Is there a gap in a qubit chain with the moves 001 ↔ 011, 010 ↔ 100 and 101 ↔ 111?

Each site of an infinite chain has the states |0⟩, |1⟩, and H = Σhᵢ, where hᵢ acts on 3 consecutive sites as P₁ + P₂ + P₃ + (1/2)P₄, with orthogonal projectors on
P₁: 2|001⟩ − |011⟩
P₂: |010⟩ − |100⟩
P₃: |101⟩ − |111⟩
P₄: |110⟩
Bound Δ, the infimum of the positive spectrum over all finite defects and domain walls between zero-energy states.

All bounds are rounded outwards (lower ones down, upper ones up). The percentage width comes from the printed bounds, as does the percentage after “at least”, which is rounded down.

Up to period 3, the repeating pattern on which no term acts is 0.

Upper bounds. H maps a finite defect in such patterns only to other shapes and positions of it, and any positive level among these is at least Δ (z is the Bloch phase per step, tried at ±1). A search of hundreds of defects for low levels gave this example:
- …000 1 000… reaches more than 1000 shapes. Keeping 3, 10, 40, 200, 1000 of them, always adding the narrowest neighbour (widths up to 3, 5, 7, 9, 11), and minimizing ⟨H²⟩/⟨H⟩, which ignores zero modes, gives Δ ≤ 0.716, 0.646, 0.6316, 0.6308, 0.6307, the last at z = 1.

On 4 sites, h₁+h₂ splits the strings on which it acts into connected classes:
0001 0011 0101 0111 1001 1011 1101 1111: [[8,−4,0,0,0,0,0,0], [−4,10,0,−4,0,0,0,0], [0,0,10,−5,−5,0,0,0], [0,−4,−5,7,0,0,0,0], [0,0,−5,0,13,−4,0,0], [0,0,0,0,−4,7,0,−5], [0,0,0,0,0,0,10,−5], [0,0,0,0,0,−5,−5,10]]/10, eigenvalues 0.0520, 0.169, 0.523, 0.749, …
0010 0100 0110 1000: [[13,−5,−4,0], [−5,10,0,−5], [−4,0,7,0], [0,−5,0,5]]/10, characteristic polynomial (2x − 1)(20x³ − 60x² + 45x − 4), eigenvalues 0.102, 1/2, 1.07, 1.83
1010 1100 1110: [[2,−1,−1], [−1,2,0], [−1,0,2]]/2, characteristic polynomial (x − 1)(2x² − 4x + 1), eigenvalues (2 − √2)/2, 1, (2 + √2)/2

On 5 sites, h₁+h₂+h₃ has these classes:
the 16 strings connected to 00001: eigenvalues 0.133, 0.241, 0.437, 0.674, …
the 15 strings connected to 00010: eigenvalues 0.126, 0.343, 0.493, 0.692, …

A short certificate, checked exactly, is M = 0.14{h₁,h₂} + 0.45{h₂,h₃} + 0.41{h₃,h₄} + 0.45{h₁,h₃} + 0.55{h₂,h₄} + {h₁,h₄} + ΣᵢΣ_P aᵢ(P) g(P) Pᵢ ≥ 0, where h = Σg(P) P:
projector | g | a₁, a₂, a₃, a₄ | g − Σa
P₁ | 1 | −0.04, 0.2, 0.35, 0.14 | 0.35
P₂ | 1 | 0.08, 0.3, 0.4, −0.13 | 0.35
P₃ | 1 | 0.15, −0.1, 0, 0.6 | 0.35
P₄ | 1/2 | −0.03, 0.1, 0.18, −0.1 | 0.35
The anticommutators have total weight 1 at each distance up to 3, as in H², and farther terms commute and have products ≥ 0. So the translates of M add up to at most H² − 0.35H, and Δ ≥ 0.35.

Lower bounds. Let εₘ be the least nonzero level of m consecutive terms with open ends. Terms more than 2 apart commute, so their products are ≥ 0, and ‖h‖ ≤ 1. Squaring the block and adding its translates, as Knabe did, then gives Δ ≥ (mεₘ − 2²)/(m − 2), which no length below makes positive. More flexibly, a semidefinite program makes Σᵢⱼhᵢhⱼ/(m − |i − j|) − γΣhᵢ/m + Y⊗1 − 1⊗Y ≥ 0 on the block, where Y acts on the excited states of m − 1 terms, within each class of strings that they connect. Over all translates Y cancels and only distant products are missing, so H² ≥ γH and Δ ≥ γ.
m | largest matrix | εₘ ≥ | in the class of | unknowns in Y | γ | seconds
3 | 16 | 0.1259 | 00010 | 52 | 0.365 | 0.03
4 | 32 | 0.1301 | 000010 | 256 | 0.534 | 0.07
5 | 64 | 0.1307 | 0000010 | 1024 | 0.608 | 0.6
6 | 128 | 0.1308 | 00000010 | 4096 | 0.6257 | 17
7 | 256 | 0.1308 | 000000010 | – | not run | 0.09

What mattered at m = 5. Each version of that inequality is limited by a worst block state (uncertified), whose products at distance 0, 1, … add up to about the best γ, in units of its energy. With Y = 0 it has 34, 56, 9, 1, <1% of its energy on successive terms, whereas Y forces equal shares.
version | % of its energy in the leading parts of h | products by distance | γ
Y = 0 | P₂: 78, P₁: 18, P₄: 4, the rest: <1 | 0.983, −1.191, 0.174, 0.004, 0.0003 | none
no products beyond distance 2 | P₄: 62, P₁: 32, P₂: 5, P₃: 1 | 0.692, −0.370, 0.076 | 0.397
full | P₁: 71, P₄: 23, P₂: 6, the rest: <1 | 0.886, −0.432, 0.039, 0.082, 0.035 | 0.608

So 0.6257 ≤ Δ ≤ 0.6307, a width of 0.79% of the upper bound. The level ε₇ ≤ 0.1309, with 34, 54, 10, 2, <1, ≈0, ≈0% of its energy on successive terms, lies at least 79% below Δ: the ends put it inside the bulk gap.